Beyond T2 with three-electron density matrices: BCl₂⁺ with Cl1–B–Cl2 at 105°, (8e, 8o)

The model geometry is linear, with these bond lengths in Å: each B–Cl 1.62. From there the angle Cl1–B–Cl2 is set to 105°. H is the Coulomb Hamiltonian of 8 electrons in the 8 natural orbitals of a ¹A₁ CASSCF/cc-pVDZ solution, with 15 inner orbitals (6 a₁, 2 a₂, 1 b₁, 6 b₂) kept full. This finite model is defined by its integrals in double precision, and its lower bounds say nothing about the continuum.

Orbitals (C2v labels; main atomic weights):
1 (a₁): σ(B–Cl); Cl 3p 76%, B 2p 15%
2 (b₁): π(B–Cl); Cl 3p 75%, B 2p 23%
3 (b₂): σ(B–Cl); Cl 3p 67%, B 2p 29%
4 (a₁): σ(B–Cl); Cl 3p 68%, B 2s 25%
5 (a₁): σ*(B–Cl); B 2s 36%, B 2p 27%, Cl 3p 26%, non-valence 10%
6 (b₁): π*(B–Cl); B 2p 68%, Cl 3p 23%
7 (b₂): σ*(B–Cl); B 2p 46%, Cl 3p 30%, non-valence 14%
8 (a₁): σ*(B–Cl); B 2p 36%, Cl 3p 24%, non-valence 18%

The determinant Φ with occupations |22220000⟩ lies at −943.3230 hartree. E is H's lowest singlet eigenvalue, in millihartree (mEh) from there, and −E will be called the correlation energy. How much of the gap that the two-electron conditions leave do the four three-electron conditions close, and which of them matter?

Energy bounds are rounded outwards (lower ones down, upper ones up). The gaps and percentages that follow come from the printed numbers, except the last sentence's shares, which are rounded to add up to 100%.

⟨H⟩ is linear in the one- and two-electron density matrices (the moments), so its minimum under conditions that every state obeys is a lower bound, here certified in interval arithmetic. The minimizing moments are called the optimum. With annihilators a, occupations n = a†a and their total N, ⟨B†B⟩ ≥ 0 for any linear combination B of monomials aa (D), a†a† (Q) or a†a (G). For aaa (T1) or a†aa (T2), the three-electron terms cancel in ⟨B†B + BB†⟩ ≥ 0. The moments are spin-invariant, and obey the sum rules ⟨X(N − 8)⟩ = ⟨XS_z⟩ = 0 for X = 1 or a†a.

Full CI (492 ¹A₁ functions) gives a state Ψ with the leading weights |22220000⟩ 0.953, |22111010⟩ 0.0081, |22202000⟩ 0.0066, |21211100⟩ 0.0060, |21120110⟩ 0.0039, |20220200⟩ 0.0029. Ψ proves E ≤ −68.9940 and is numerically exact, so a lower bound's gap to that is its own slack. With two-electron moments alone:
conditions | E ≥ | gap | gap over −E | seconds
DQG | −75.93 | 6.936 | 10% | 0.2
DQG+T1 | −71.37 | 2.376 | 3.4% | 0.4
DQG+T1+T2 | −69.229 | 0.235 | 0.34% | 2.4

T1 and T2 each ask only that a sum of two squares be positive. With three-electron moments as further unknowns, each square can be held positive alone: ⟨B†B⟩ ≥ 0 for B of type aaa (D3) and a†a†a† (Q3), which add up to T1, and a†aa (E3) and a†a†a (F3), which add up to T2. The sum rules, now also with X = a†a†aa, tie the 56 electron triples to the 28 pairs. The unknowns grow from 352 to 4,488, and the new conditions are matrices of these sizes, by spatial symmetry.
operators | a₁ | a₂ | b₁ | b₂
D3, Q3, spin 1/2 | 52 | 32 | 42 | 42
D3, Q3, spin 3/2 | 12 | 16 | 14 | 14
E3, F3, spin 1/2 | 160 | 96 | 128 | 128
E3, F3, spin 3/2 | 64 | 48 | 56 | 56

Each line below adds some of them to DQG+T1+T2. An eigenvalue is the least value of a condition's mean square over B with coefficients of norm 1, and the last column has those below −10⁻⁵ of the conditions left out, at the optimum found. That optimum is uncertified. Its three-electron moments do not enter ⟨H⟩ and need not be unique, so one violated inequality can sometimes be mended at no cost, even where the whole condition cannot.
added | E ≥ | gap over −E | share of the DQG+T1+T2 gap closed | seconds | eigenvalues
D3 and Q3 | −69.229 | 0.34% | 0% | 61 | E3 −0.0023, F3 −0.0023
E3 | −69.0560 | 0.090% | 74% | 63 | Q3 −0.00022, F3 −0.00034
F3 | −69.0593 | 0.095% | 72% | 62 | D3 −0.00019, E3 −0.00035
E3 and F3 | −69.0131 | 0.028% | 92% | 71 | –
all four | −69.0130 | 0.028% | 92% | 74 | –

With E3, the optimum violates F3, for example on orbitals 1 [σ(B–Cl)], 2 [π(B–Cl)], 3, 4 [σ(B–Cl)], 6 [π*(B–Cl)] and 7 [σ*(B–Cl)]. Take B₁ = a†₄↑a†₇↑a₆↓, B₂ = a†₁↑a†₆↑a₇↓, B₃ = a†₃↑a†₄↑a₂↓ and B₄ = a†₁↑a†₂↑a₃↓.
rounded mean of | Ψ | optimum
B₁†B₁ = (1−n₄↑)n₆↓(1−n₇↑) = n₆↓ − n₄↑n₆↓ − n₆↓n₇↑ + n₄↑n₆↓n₇↑ | 0.003371 | 0.003384
B₂†B₂ = (1−n₁↑)(1−n₆↑)n₇↓ | 0.000857 | 0.000855
B₃†B₃ = n₂↓(1−n₃↑)(1−n₄↑) | 0.000559 | 0.000567
B₄†B₄ = (1−n₁↑)(1−n₂↑)n₃↓ | 0.000640 | 0.000561
B₁†B₂ = a†₆↓a₇↑a₄↑a†₁↑a†₆↑a₇↓ = a†₁↑a†₆↑a†₆↓a₇↓a₇↑a₄↑ | −0.000299 | −0.000297
B₁†B₃ = −(1−n₄↑)a†₃↑a†₆↓a₇↑a₂↓ | −0.000936 | −0.000928
B₁†B₄ = a†₆↓a₇↑a₄↑a†₁↑a†₂↑a₃↓ = a†₁↑a†₂↑a†₆↓a₇↑a₄↑a₃↓ | 0.000000 | −0.000002
B₂†B₃ = a†₇↓a₆↑a₁↑a†₃↑a†₄↑a₂↓ = −a†₃↑a†₄↑a†₇↓a₆↑a₂↓a₁↑ | 0.000002 | 0.000004
B₂†B₄ = (1−n₁↑)a†₂↑a†₇↓a₆↑a₃↓ | 0.000665 | 0.000664
B₃†B₄ = a†₂↓a₄↑a₃↑a†₁↑a†₂↑a₃↓ = −a†₁↑a†₂↑a†₂↓a₄↑a₃↓a₃↑ | 0.000003 | 0.000114
For B = B₁ + 3B₂ + 2B₃ − 4B₄, the last column gives ⟨B†B⟩ = 0.003384 + 9×0.000855 + 4×0.000567 + 16×0.000561 − 6×0.000297 − 4×0.000928 + 8×0.000002 + 12×0.000004 − 24×0.000664 − 16×0.000114 = −0.000867, against 0.002038 in Ψ. T2 lets this pass, because the optimum's ⟨BB†⟩ is about 0.13, which makes up for it. Imposing this 4×4 block alone gains next to nothing.

With F3, the optimum violates E3, for example on orbitals 1, 4 [σ(B–Cl)] and 5, 7, 8 [σ*(B–Cl)]. Take B₁ = a†₄↓a₇↑a₁↑, B₂ = a†₇↓a₈↑a₅↑ and B₃ = a†₅↓a₈↑a₇↑.
rounded mean of | Ψ | optimum
B₁†B₁ = n₁↑(1−n₄↓)n₇↑ = n₁↑n₇↑ − n₁↑n₄↓n₇↑ | 0.003663 | 0.003673
B₂†B₂ = n₅↑(1−n₇↓)n₈↑ | 0.000669 | 0.000676
B₃†B₃ = (1−n₅↓)n₇↑n₈↑ | 0.000431 | 0.000403
B₁†B₂ = a†₁↑a†₇↑a₄↓a†₇↓a₈↑a₅↑ = −a†₁↑a†₇↑a†₇↓a₈↑a₅↑a₄↓ | 0.000606 | 0.000608
B₁†B₃ = −n₇↑a†₁↑a†₅↓a₈↑a₄↓ | 0.001047 | 0.001048
B₂†B₃ = −n₈↑a†₅↑a†₅↓a₇↓a₇↑ | −0.000031 | −0.000120
For B = B₁ − B₂ − 3B₃, the last column gives ⟨B†B⟩ = 0.003673 + 0.000676 + 9×0.000403 − 2×0.000608 − 6×0.001048 − 6×0.000120 = −0.000248, against 0.000531 in Ψ. T2 lets this pass, because the optimum's ⟨BB†⟩ is about 0.076, which makes up for it. Imposing this 3×3 block alone gains next to nothing.

The optima can be compared with Ψ. In this selection, n with no arrow counts both spins, and S is an orbital's spin.
rounded mean of | Ψ | all four | DQG+T1+T2 | DQG
n₁ | 1.987 | 1.987 | 1.987 | 1.984
n₂ | 1.979 | 1.979 | 1.979 | 1.974
n₃ | 1.974 | 1.974 | 1.974 | 1.971
n₄ | 1.963 | 1.963 | 1.963 | 1.960
n₅ | 0.037 | 0.037 | 0.037 | 0.044
n₆ | 0.023 | 0.023 | 0.024 | 0.026
n₇ | 0.022 | 0.022 | 0.023 | 0.025
n₈ | 0.013 | 0.013 | 0.014 | 0.016
a†₅↑a†₅↓a₄↓a₄↑ | −0.082 | −0.082 | −0.082 | −0.087
a†₆↑a†₆↓a₂↓a₂↑ | −0.055 | −0.055 | −0.055 | −0.059
a†₇↑a†₇↓a₃↓a₃↑ | −0.049 | −0.049 | −0.049 | −0.054
S₂·S₆ | −0.009 | −0.009 | −0.009 | −0.009
S₄·S₅ | −0.008 | −0.008 | −0.008 | −0.007

So −69.0130 ≤ E ≤ −68.9940. The three-electron conditions divide the gap by about 0.235/0.0190 = 12, for 31 times the run time. What is left is the sum of the certificate's squares in Ψ. In the one found, before rounding, E3 holds 53%, F3 holds 45% and the others 2%.